Pairing of 10 active spin-½ atoms in shells of a 2:1 prolate trap: quasi-spin bounds

Above two frozen levels, the model keeps four levels at ε = 0, 1, 2, 3 (in model units), with room for Ω = 3, 3, 6, 6 time-reversed pairs. All 10 spin-½ atoms are paired (seniority 0). With p_j pairs in level j, and S₊ = Σ S_j₊ creating a pair in any state,
H = 2 p₂ + 4 p₃ + 6 p₄ − G S₊S₋, G = 0.8.
Bound the lowest energy E in this sector.

Bounds are rounded outwards (lower ones down, upper ones up), and the terms that go into them to the safe side. Gaps come from the printed numbers, unless stated otherwise.

The levels are quasi-spins 3/2, 3/2, 3, 3, with S_j₊S_j₋ = p_j(Ω_j − p_j + 1). The Fermi sea p = (3, 2, 0, 0) gives E ≤ 4 − 0.8·(3·1 + 2·2) = −1.6. The total quasi-spin is ≤ 9, so its Casimir gives S₊S₋ ≤ 5·14 = 70 and E ≥ 4 − 0.8·70 = −52. The state φ that attains 70 fills each level to 5/18, and has energy (5/18)·66 − 56 ≤ −37.6.

Cauchy–Schwarz. With weights w = 0.19, 0.19, 0.34, 0.28 of sum 1, S₊S₋ ≤ Σ S_j₊S_j₋/w_j, so H ≥ Σ f_j(p_j) with convex f_j:
f₁ = −(0.8/0.19) p(4 − p), increments −12.6, −4.2, 4.2
f₂ = 2 p − (0.8/0.19) p(4 − p), increments −10.6, −2.2, 6.2
f₃ = 4 p − (0.8/0.34) p(7 − p), increments −10.1, −5.4, −0.7, 4.0, 8.7, 13.4
f₄ = 6 p − (0.8/0.28) p(7 − p), increments −11.1, −5.4, 0.3, 6.0, 11.7, 17.4
The 5 smallest increments end at −5.4 (next: −5.4) and give p = (1, 1, 1, 2), so E ≥ −12.64 − 10.64 − 10.12 − 16.58 ≥ −50.0.

Schur complement. The state φ draws 5 of 18 places without replacement, so its energy variance is (5·13/17)·[324/18 − (66/18)²] ≤ 17.42. Orthogonal to φ the quasi-spin is ≤ 8, so S₊S₋ ≤ 4·13 and H ≥ 4 − 0.8·52 = −37.6. With φ's energy rounded down, the lower root of (−37.67 − E)(−37.6 − E) = 17.42 gives E ≥ −41.81.

Two-level pieces. Write H as a sum of three pieces, each with one step of the spectrum and a share of G, so that E is at least the sum of their minima. With q pairs above level k, a piece is tridiagonal in q, for two quasi-spins that Perron–Frobenius makes maximal.
k | piece | quasi-spins | q | lowest ≥
1 | 2 q − 0.248 S₊S₋ | 3/2, 15/2 | 2 to 5 | −9.569
2 | 2 q − 0.296 S₊S₋ | 3, 6 | 0 to 5 | −14.727
3 | 2 q − 0.256 S₊S₋ | 6, 3 | 0 to 5 | −15.264
Piece 1 has diagonal (−3.688, −4.664, −4.648, −3.64) and off-diagonal −0.248·(√117, √192, √165). Shifted by 9.569, its pivots are 5.88, 3.68, 1.71, 0.0059 > 0.
Piece 2 has diagonal (−2.96, −5.104, −6.064, −5.84, −4.432, −1.84) and off-diagonal −0.296·(√120, √264, √360, √360, √240). Shifted by 14.727, its pivots are 11.8, 8.73, 6.01, 3.64, 1.63, 0.015 > 0.
Piece 3 has diagonal (−10.24, −8.752, −6.24, −2.704, 1.856, 7.44) and off-diagonal −0.256·(√240, √360, √360, √264, √120). Shifted by 15.264, its pivots are 5.02, 3.38, 2.05, 1.03, 0.349, 0.19 > 0.
Summing all three, E ≥ −39.56.

Barta. No off-diagonal element of H is positive, so E is at least the least local energy Hψ/ψ of any ψ > 0. With the amplitude Π x_j^p_j on each placement of the 5 pairs, Hψ/ψ = Σ 2ε_j p_j − G[5 + (Σ p_j/x_j)(Σ (Ω_j − p_j) x_j)]. For x = 1, 0.847, 0.736, 0.65, the five lowest of the 48 fillings p and the highest are
(0, 0, 5, 0): 20 − 0.8·(5 + 6.7935·10.177) ≥ −39.310
(2, 3, 0, 0): 6 − 0.8·(5 + 5.54192·9.316) ≥ −39.303
(3, 2, 0, 0): 4 − 0.8·(5 + 5.3613·9.163) ≥ −39.301
(0, 3, 2, 0): 14 − 0.8·(5 + 6.25931·9.844) ≥ −39.294
(0, 0, 0, 5): 30 − 0.8·(5 + 7.69231·10.607) ≥ −39.274
(2, 0, 0, 3): 18 − 0.8·(5 + 6.61539·9.907) ≥ −38.431
So E ≥ −39.310.

The projected BCS state (S₁₊ + 0.86 S₂₊ + 0.75 S₃₊ + 0.65 S₄₊)⁵|0⟩/5! has a squared norm of about 728, the t⁵ coefficient of (1 + t)³ (1 + 0.7396 t)³ (1 + 0.5625 t)⁶ (1 + 0.4225 t)⁶. It has ⟨p⟩ ≈ 1.19, 0.971, 1.58, 1.26 and, from unrounded values, Σ 2ε_j⟨p_j⟩ ≤ 15.7957 and ⟨S₊S₋⟩ ≥ 68.3845, so E ≤ 15.7957 − 0.8·68.3845 ≤ −38.911. Barta's least and greatest local energies Hψ/ψ for a converged ψ > 0 (48 components, 10 ms) give −38.914 ≤ E ≤ −38.913, with ⟨p⟩ ≈ 1.19, 0.972, 1.57, 1.27. That upper bound is a gain of 37.313 on the sea, of which this projected state misses 0.0054%.

The column G = 0.8 gives the gap from each lower bound above to −38.913, as a share of that gain. The other two use their own gains, and retuned, unrounded bounds.
method | G = 0.2 | G = 0.8 | G = 3.2 | time
Casimir | 282% | 35% | 7.5% | <1 ms
Cauchy–Schwarz | 74% | 30% | 23% | 40 ms
Schur | 216% | 7.8% | 0.050% | <1 ms
two-level pieces | 51% | 1.7% | 0.085% | 20 ms
Barta | 33% | 1.1% | 0.047% | 30 ms